The mean square radius and inner probability of a quark pair in the Cornell potential, for l = 1

One particle moves in the 3D continuum with H = −½∇² + V, where V = −1/(2r) + r. Its lowest state with angular momentum l = 1 is ψ, with energy E₀. Enclose the mean square radius ⟨r²⟩ and the inner probability P that r < 5/2, using trial functions that are r exp(−κr) times a polynomial of n terms. Bounds are rounded outwards. Widths are taken from the printed bounds; other table entries, intermediate steps and diagnostics use unrounded values.

The bound τ is rounded up, except where it multiplies another number. The table's energies E are rounded up too.

As r is convex in 1/r, it lies above its tangent at r = 2, 4 − 4/r. So V ≥ 4 − 9/(2r), and the second l = 1 level is at least β = 4 − (9/2)²/18 = 23/8 = 2.875.

Take the radial trial function φ = (1 + 5r)g, with g = r exp(−2r). Averages over the density g²r² are [rᵏ] = (k + 4)!/(24×4ᵏ). Hφ = hg, with h = −13/(2r) + 51/2 − 9r + 5r². The squared norm is 1 + 25/2 + 375/8 = 483/8, while [(1 + 5r)h] = −13/2 − 7 + 1185/8 − 75 + 2625/32 = 4533/32 ≈ 141.656 and [h²] = 169/3 − 663/2 + 3069/4 − 655 + 630 − 4725/16 + 2625/16 = 2015/6 ≈ 335.833. So E ≈ 2.3463, which before rounding leaves the variance σ² ≈ 0.057459. By Temple and Eckart, φ's angle to ψ has tan θ ≤ τ = σ/(β − E) = 0.23971/0.52873 ≈ 0.4534.

A small angle alone does not bound an unbounded A. But expanding ⟨ψ|A|φ⟩ about either state shows that their means differ by at most τ(Δ + Δ_ψ), where Δ and Δ_ψ are the standard deviations of A in φ and ψ. For A = r², φ has ⟨A⟩ = 530/161 ≈ 3.292 and ⟨A²⟩ = 6565/368, so Δ = 2.646. The gap limits ψ's spread: Aψ's excited part has the energy ½⟨A′²⟩, so Δ_ψ² ≤ ⟨A′²⟩/(2(β − E)) = 3.783⟨r²⟩. The unknown X = ⟨r²⟩ then obeys X ≤ 4.492 + 0.8817√X, so X ≤ 6.790. From below, A ≥ 0 is enough (Weinhold): ⟨A⟩ ≥ ⟨ψ|A|φ⟩²/3.292 ≥ (3.292 − 0.4534×2.646)²/(3.292(1 + τ²)) ≈ 1.102.

In φ, P = 1 − (3683639/1449) exp(−10) ≈ 0.8846 = sin²(1.224). A projector's angle changes by at most θ ≤ 0.4257, so P lies in [0.51, 1.00].

Each row takes the round κ with the least τ, in a range set by a numerical estimate of ⟨r⟩, with round coefficients up to n = 2 and Ritz vectors beyond, all evaluated in exact rationals. The times leave out the search:
n | κ | ms | E | σ | τ | ⟨r²⟩ in φ | in ψ | P in φ | in ψ
1 | 4/3 | 0.4 | 2.43056 | 0.561 | 1.27 | 4.219 | [0.0, 21.7] | 0.7944 | [0.03, 1.00]
2 | 2 | 0.5 | 2.34628 | 0.240 | 0.454 | 3.292 | [1.10, 6.79] | 0.8846 | [0.51, 1.00]
3 | 5/2 | 1 | 2.33559 | 0.137 | 0.254 | 3.193 | [1.97, 4.88] | 0.9017 | [0.710, 0.996]
4 | 2 | 2 | 2.33440 | 0.0570 | 0.106 | 3.170 | [2.68, 3.81] | 0.9044 | [0.834, 0.957]
6 | 7/2 | 3 | 2.33361 | 0.0106 | 0.0197 | 3.145 | [3.05, 3.26] | 0.9095 | [0.897, 0.921]
8 | 10/3 | 4 | 2.33359 | 0.00202 | 0.00374 | 3.143 | [3.126, 3.164] | 0.9095 | [0.9073, 0.9117]
12 | 10/3 | 6 | 2.33359 | 1.77×10⁻⁵ | 3.27×10⁻⁵ | 3.14279 | [3.14264, 3.14298] | 0.909469 | [0.909450, 0.909488]

The last intervals are 0.011% and 0.0042% of their middles wide. Finite differences (uncertified) give ⟨r²⟩ = 3.143 and P = 0.9095, and the rest of the spectrum from 3.61, so β keeps 42% of the gap. The worked φ's true tan θ is 0.072, against 0.46. For ⟨r²⟩, the true Δ_ψ is 2.21, against the last row's bound of 3.41.